Exactly solvable pieces for the spin-1/2 Heisenberg model on the bilayer honeycomb lattice, J = (1, 2/3)

Spins 1/2 sit on the infinite bilayer honeycomb lattice. Its 2D cell has four sites (A1 to A4), and A2(−1,0) is A2 shifted by (−1,0) cells. Each cell's eight bonds form two symmetry classes:
class 1, J₁ = 1: A1–A2, A1–A2(−1,0), A1–A2(0,−1), A3–A4, A3–A4(1,0), A3–A4(0,1) (in a layer, making separate nets)
class 2, J₂ = 2/3: A1–A4, A2–A3 (rungs, making dimers)
H = Σ J Sᵢ·Sⱼ counts each bond once, with ħ = 1. Bound the ground-state energy per site, e.

Decimal bounds are rounded outwards (lower ones down, upper ones up). Gaps and percentages come from the printed numbers.

Let cₖ be the mean of ⟨S·S⟩ over class k. The classes have 3/2 and 1/2 bonds per site, so e = (3/2)c₁ + (1/3)c₂. An operator inequality on a small piece, averaged over its symmetry copies, constrains c₁ and c₂ in any state. Minimizing e under such constraints gives a lower bound. A piece's sites are numbered as listed, and a sum of spins shares its letter with its quantum number.

Single bonds allow −3/4 ≤ c₁, c₂ ≤ 1/4, so e ≥ −11/8, with the optimum c = (−3/4, −3/4).

Stars.
(a) On the three-arm star {A1, A2, A2(−1,0), A2(0,−1)}, K = S₂+S₃+S₄ and T = S₁+K give S₁·K = (1/2)T(T+1) − (1/2)K(K+1) − 3/8, with minimum −5/4 at (K, T) = (3/2, 1) (next −3/4 at (1/2, 0), then 1/4 at (1/2, 1)). Its three bonds of class 1 give 3c₁ ≥ −5/4, which the last optimum's −9/4 violates.
(b) On the four-arm star {A1, A2, A4, A2(−1,0), A2(0,−1)}, K = S₂+S₃+S₄+S₅ and T = S₁+K give S₁·K = (1/2)T(T+1) − (1/2)K(K+1) − 3/8, with minimum −3/2 at (K, T) = (2, 3/2) (next −1 at (1, 1/2), then 0 at (0, 1/2)). Its bonds 1–2, 1–4, 1–5 (class 1) and 1–3 (class 2) give 3c₁ + c₂ ≥ −3/2, which the last optimum's −3 violates.
By (a) and (b), e = (1/6)(3c₁) + (1/3)(3c₁ + c₂) ≥ −5/24 − 1/2 = −17/24, now at c = (−5/12, −1/4).

Complete multipartite pieces.
(c) On the square {A1, A3, A2, A4} (opposite corners first), K = S₁+S₂, L = S₃+S₄ and T = K+L give K·L = (1/2)T(T+1) − (1/2)L(L+1) − (1/2)K(K+1), with minimum −2 at (K, L, T) = (1, 1, 0) (next −1 at (1, 1, 1)). Its bonds 1–3, 2–4 (class 1) and 1–4, 2–3 (class 2) give 2c₁ + 2c₂ ≥ −2, which the last optimum's −4/3 satisfies.
They gain nothing, as c = (−5/12, −1/4) still satisfies the one inequality kept for these pieces.

Trial states give upper bounds.
Put A2 and A4 down and A1 and A3 up in every cell. Then 6 of 6 and 2 of 2 bonds are antiparallel, so c = (−1/4, −1/4) and e ≤ −11/24 < −0.4583.
On each antiparallel bond, with i up and j down, now apply exp(−2iθ SˣᵢSʸⱼ), and write s = sin θ, u = cos θ. These gates commute, and a partner of spin S shortens a site's mean spin by u^(2S). Summing 2S over a site's partners gives m = 4. With g = uᵐ⁻¹, a gated bond's ⟨S·S⟩ is multiplied by gᵢgⱼ + s(gᵢ + gⱼ):
  c₁ = −(1/4)u⁶ − (1/2)su³
  c₂ = −(1/4)u⁶ − (1/2)su³
At s = 0.27, c ≈ (−0.3197, −0.3197) and e ≤ −0.5861.

Each row keeps the pieces above it, except in the last column. Gaps run from the exact fractions above to the −0.5861 of the gated state, relative to its magnitude.
pieces added | inequalities kept for these pieces (the strongest for each left side) | e ≥ | gap | e ≥ from these and single bonds
single bonds | 4 | −1.3750 | 135% | −1.3750
stars | 4 | −0.7084 | 21% | −0.7084
complete multipartite pieces | 1 | −0.7084 | 21% | −1.2084
The last column also rests on:
  for complete multipartite pieces, e = (7/6)c₁ + (1/6)(2c₁ + 2c₂) ≥ −7/8 − 1/3 = −29/24
Of the inequalities kept in all rows together, two aren't printed above, as no bound in the table needs them.

So −0.7084 ≤ e ≤ −0.5861. The gated state leaves slack 0.2909 in (a) and 0.2212 in (b). Multiplied by 1/6 and 1/3, that is 40% and 60% of the gap of 0.1223. With e ≤ −0.5861, the inequalities above force −0.417 ≤ c₁ ≤ −0.224; c₂ ≤ 0.117.

Varying J₂ alone needs no new inequality. The bound is then a broken line:
J₂ | optimal c | e ≥
0 to 1 | (−5/12, −1/4) | −5/8 − (1/8)J₂
1 to 2 | (−1/4, −3/4) | −3/8 − (3/8)J₂